Weighted clusters for the SU(3) Heisenberg model on a modulated dice lattice, J = (0.4, 0.2, 0.3, 1)

SU(3) spins, each with three colours, sit on an infinite dice lattice with a periodic pattern of couplings. Its 2D cell has twelve sites (A1 to A3, B, C1 to C6, D1, D2), and C1(1,−1) is C1 shifted by (1,−1) cells. Each cell's 24 bonds form four symmetry classes:
class 1, J₁ = 0.4: A1–C3, A1–C4, A2–C2, A2–C6, A3–C1(1,−1), A3–C5 (making three-site paths)
class 2, J₂ = 0.2: A1–C1, A1–C5, A2–C3(1,0), A2–C4, A3–C2(0,−1), A3–C6 (making three-site paths)
class 3, J₃ = 0.3: B–C1, B–C2, B–C3(0,1), B–C4, B–C5(0,1), B–C6(−1,1) (making six-arm stars)
class 4, J₄ = 1: A1–D1, A1–D2(−1,0), A2–D1, A2–D2, A3–D1, A3–D2(0,−1) (making a connected net)
H = Σ J Pᵢⱼ counts each bond once. Pᵢⱼ swaps two sites' colours. Bound the ground-state energy per site, e.

Bounds are rounded outwards (lower ones down, upper ones up). Unless stated otherwise, gaps and percentages come from the printed numbers.

Let p₁, p₂, p₃, p₄ be the means of ⟨P⟩ over each class. Then e = 0.2 p₁ + 0.1 p₂ + 0.15 p₃ + 0.5 p₄. The contents of Young diagrams with at most three rows show 3p₄ ≥ −2 on a three-arm star (D1, A1, A2, A3), 2p₁ + 2p₄ ≥ −2 on a four-arm star (A1, C3, C4, D1, D2(−1,0)), 6p₃ ≥ −2 on a six-arm star (B, C1, C2, C4, C3(0,1), C5(0,1), C6(−1,1)) and 2p₁ + 2p₂ + 2p₄ ≥ −2 on a six-arm star (A1, C1, C3, C4, C5, D1, D2(−1,0)). Multiplying by 0.1, 0.05, 0.025 and 0.05 and summing gives e ≥ −0.4500.

Any state bounds e from above. These repeat a unit along the given cell vectors, perhaps with commuting or disjoint gates on top, so that interval arithmetic can evaluate them on the infinite lattice.
optimized unit | repeated by | e ≤
twelve unentangled spins | (1,0) (0,1) | 10⁻⁶
one 10-site and two 7-site clusters | (1,0) (1,−2) | −0.2107
one 10-site and two 7-site clusters joined by three 3-site gates | (1,0) (1,−2) | −0.2470

For Anderson's cluster bound, spread one cell's total couplings, 2.4 for p₁, 1.2 for p₂, 1.8 for p₃ and 6 for p₄, over the matching terms in a cluster, to make an operator W. Averaged over its symmetry copies, ⟨W⟩ = 12e in the ground state, so e ≥ λ/12 for its lowest eigenvalue λ. The weights can be tuned, and other terms added with weights that cancel over equivalent places, since neither changes that average. These are four of 28 clusters tried with tuned weights, each the best trade-off of bound and simplicity in its size range, except III, picked as a weaker contrast:
I, C1 with its three neighbours and three further sites: C1, B, A1, A3(−1,1), C4, D2(−1,0), D1
II, C1 with its three neighbours and five further sites: C1, B, A1, A3(−1,1), C6(−1,1), C4, D2(−1,0), C3, D1
III, A1 with its six neighbours and two further sites: A1, C3, C4, D1, D2(−1,0), C1, C5, B, B(0,−1)
IV, a square with seven of its ten neighbours: A1, C1, B, C4, D1, A2, C2, D2(−1,0), A3(−1,1), C6(−1,1), C3

The table has certified lower bounds on e, with the number of free weights in brackets. The gap is from a row's best bound to the best trial state's energy, relative to 0.5637, that state's depth below the infinite-temperature energy 19/60.
cluster | sites | bonds by class | equal weights | tuned weights | added pair terms | added three-site terms | gap | seconds
I | 7 | 2+1+2+3 | −0.5273 | −0.5099 (4) | −0.5039 (7) | −0.4970 (11) | 44% | 0.4
II | 9 | 3+2+3+3 | −0.5240 | −0.4677 (7) | −0.4621 (14) | −0.4556 (28) | 37% | 3
III | 9 | 2+2+4+2 | −0.5691 | −0.5679 (1) | −0.5650 (3) | −0.5646 (4) | 56% | 0.7
IV | 11 | 4+3+4+4 | −0.4917 | −0.4314 (11) | −0.4289 (25) | not run | 32% | 15
On IV, tuned weights close 25% of the gap from −0.4917 and added pair terms 1.0%. The 7 sites of I beat the 9 of III by 0.0676.

Number the sites of IV from 1 to 11. Each row's terms share its weight evenly.
for | terms | equal weight | mean in a ground state of that W | tuned weight
p₁ | 1–4 | 0.6 | −0.180 | 1.17
p₁ | 1–11 | 0.6 | −0.408 | 0.88
p₁ | 2–9 | 0.6 | −0.529 | 0.27
p₁ | 6–7 | 0.6 | −0.831 | 0.08
p₂ | 1–2 | 0.4 | 0.589 | 0.9
p₂ | 4–6 | 0.4 | 0.198 | 0.28
p₂ | 9–10 | 0.4 | −0.256 | 0.02
p₃ | 2–3 | 0.45 | −0.369 | 0.54
p₃ | 3–4 | 0.45 | −0.864 | 0.55
p₃ | 3–7 | 0.45 | −0.121 | 0.37
p₃ | 3–10 | 0.45 | −0.485 | 0.34
p₄ | 1–5 | 1.5 | −0.486 | 2.15
p₄ | 1–8 | 1.5 | −0.577 | 2.05
p₄ | 5–6 | 1.5 | −0.851 | 0.87
p₄ | 8–9 | 1.5 | −0.830 | 0.93
Equal weights let p₄ be −0.851 on 5–6 but −0.486 on the equivalent 1–5. Tuning gives these two terms the weights 0.87 and 2.2, and both means become −0.645 in a mixture of the tuned W's lowest states. For the Young diagrams [5,4,2], [4,4,3], [5,3,3], [6,3,2], [7,2,2], W's lowest levels are −5.1783, −5.1741, −5.1732, −5.1456, −4.6889, and no other sector goes below the least of them. With these rounded weights, interval Cholesky factorization proves W ≥ −5.1783, so e ≥ −0.4316. The table's −0.4314 comes from a separate certificate, with the weights tuned to seven decimals.

That optimum still tells apart operators that the lattice makes equivalent. Added terms equalize the sets (a), (b) and (c) in turn, each the best of up to four tried, using six of the 14 further free weights.
set | added terms | mean just before its turn | weight
(a) | P on 1–3 | 0.461 | 0.13
(a) | P on 3–6 | 0.307 | −0.04
(a) | P on 3–9 | 0.248 | −0.09
(b) | P on 2–8 | 0.524 | −0.03
(b) | P on 4–5 | 0.596 | 0.08
(b) | P on 8–11 | 0.373 | −0.05
(c) | P on 4–8 | 0.250 | 0.02
(c) | P on 5–7 | 0.087 | −0.05
(c) | P on 5–11 | 0.324 | 0.03
The 15 earlier weights are now 1.16, 0.87, 0.31, 0.06, 0.9, 0.29, 0.01, 0.54, 0.57, 0.36, 0.33, 1.98, 2.14, 0.93, 0.95. With this rounding, W ≥ −5.1527, so e ≥ −0.4294, a gain of 0.0022. With unrounded weights, the three steps bring 52%, 30% and 18% of the gain. The table's −0.4289 comes from a separate certificate, with all 25 free weights tuned to seven decimals.

The best lower bound is the table's entry for IV with added pair terms, whose certificate isn't printed. So −0.4289 ≤ e ≤ −0.2470, which is 0.2470 to 0.4289 below the unentangled state's 0.
uncertified mean | optimum of cluster IV | best trial state | difference × coefficient in e
p₁ | −0.1713 | 0.0671 | 0.0477
p₂ | 0.0010 | 0.2540 | 0.0253
p₃ | −0.4752 | −0.3191 | 0.0234
p₄ | −0.6469 | −0.4760 | 0.0855
The last column adds up to 0.1819, which is cluster IV's gap.

Retuning cluster II, without added terms, at other values of J₂ gives these bounds, beside its uncertified means:
J₂ | e ≥ | p₁ | p₂ | p₃ | p₄
−0.4 | −0.6219 | −0.18 | 0.80 | −0.58 | −0.68
−0.2 | −0.5469 | −0.18 | 0.69 | −0.62 | −0.70
0 | −0.4881 | −0.16 | 0.43 | −0.65 | −0.72
0.4 | −0.4813 | −0.02 | −0.33 | −0.55 | −0.66
0.6 | −0.5350 | 0.13 | −0.68 | −0.45 | −0.58
1 | −0.6956 | 0.22 | −0.88 | −0.34 | −0.49